Two electrons in He₄⁶⁺, with neighbouring nuclei 0.4 bohr apart

Nuclei of charges 2, 2, 2 and 2 are fixed with the last three 0.4 bohr from the first, along perpendicular axes. In atomic units and in the continuum, an electron has h = −∇²/2 − Σ Zₖ/rₖ. Bound the lowest level E of H = h₁ + h₂ + 1/r₁₂.

Final and intermediate bounds are rounded outwards (lower ones down, upper ones up). Gaps come from the printed bounds.

1. The united atom. Sharing the kinetic energy and the repulsion as 1/4, 1/4, 1/4, 1/4 makes H an average of ions of charge 8. Their bare ground state has ⟨r₁₂⟩ = 35/128, so Bazley's projection gives E ≥ −64 + min(128/35, 24) = −2112/35 ≥ −60.35.

2. The two lowest levels e₁ and e₂ of h. With K = (κ² − ∇²)/2, each 1/rₖ is K/κ on e^(−κrₖ) and at most K/(2κ) on its K-orthogonal complement (Coulomb Sturmians). In K's inner product their normalized overlap is S = (1 + κd)e^(−κd) at distance d. So h's nth level is at least −κ²/2 if Σ Zₖ + λₙ ≤ 2κ, where λₙ is the nth largest eigenvalue of SₖₗZₗ.
At κ = 5.77, S is at most 0.3291 (d = 0.4) and 0.1631 (d = 0.4√2), and λ₁ is at most the largest row sum with the weights 1, 0.77, 0.77, 0.77:
nucleus 1: 2 + 4.62·0.3291 ≤ 3.521
nuclei 2, 3 and 4: 2 + (2·0.3291 + 3.08·0.1631)/0.77 ≤ 3.508
As 8 + 3.521 ≤ 2·5.77, e₁ ≥ −5.77²/2 ≥ −16.65.
At κ = 4.95, S, rounded up by less than 0.001, is 0.412 and 0.232, and by interlacing λ₂ is at most the largest absolute row sum after subtracting 0.411 from every S:
nucleus 1: 2·0.589 + 6·0.001 = 1.184
nuclei 2, 3 and 4: 2·0.589 + 2·0.001 + 4·0.18 = 1.9
As 8 + 1.9 ≤ 2·4.95, e₂ ≥ −12.26. Without repulsion, E ≥ −2·16.65 = −33.3.

3. Projecting on the unknown orbital. With Δ = e₂ − e₁, the dipole sum rule limits each coordinate's variance in h's ground state to 1/(2Δ), so ⟨r₁₂⟩ ≤ √(3/Δ) for two electrons in it. Bazley's bound 2e₁ + min(√(Δ/3), Δ) rises with both levels, so their lower bounds may stand in.
E ≥ −2·16.65 + min(√(4.39/3), 4.39) ≥ −32.10.

4. A trial state. Put both electrons in (1 + s)e^(−s) at the centre of charge, with s = 5r. Its kinetic energy is (3/14)·5², its self-repulsion is (5373/12544)·5, and its potential is 5·v(s), with v = 1/s − (1/s + 19/14 + 5s/7 + s²/7)e^(−2s).
Charge 2 at distance 0.4√(3/16): s ≤ 0.86603 and v ≥ 0.58190.
Charge 6 at distance 0.4√(11/16): s ≤ 1.6584 and v ≥ 0.47468.
So E ≤ (3/7)·5² − 10·(2·0.58190 + 6·0.47468) + (5373/12544)·5 ≤ −27.26.

Result: −32.10 ≤ E ≤ −27.26. Relative to the trial state's total binding, 27.26, the gaps are 121% (united atom), 22.2% (no repulsion) and 17.8% (sum rule). A Gaussian basis gives e₁ ≈ −15.13 and e₂ ≈ −7.78 (uncertified), with which step 3 would give −28.69.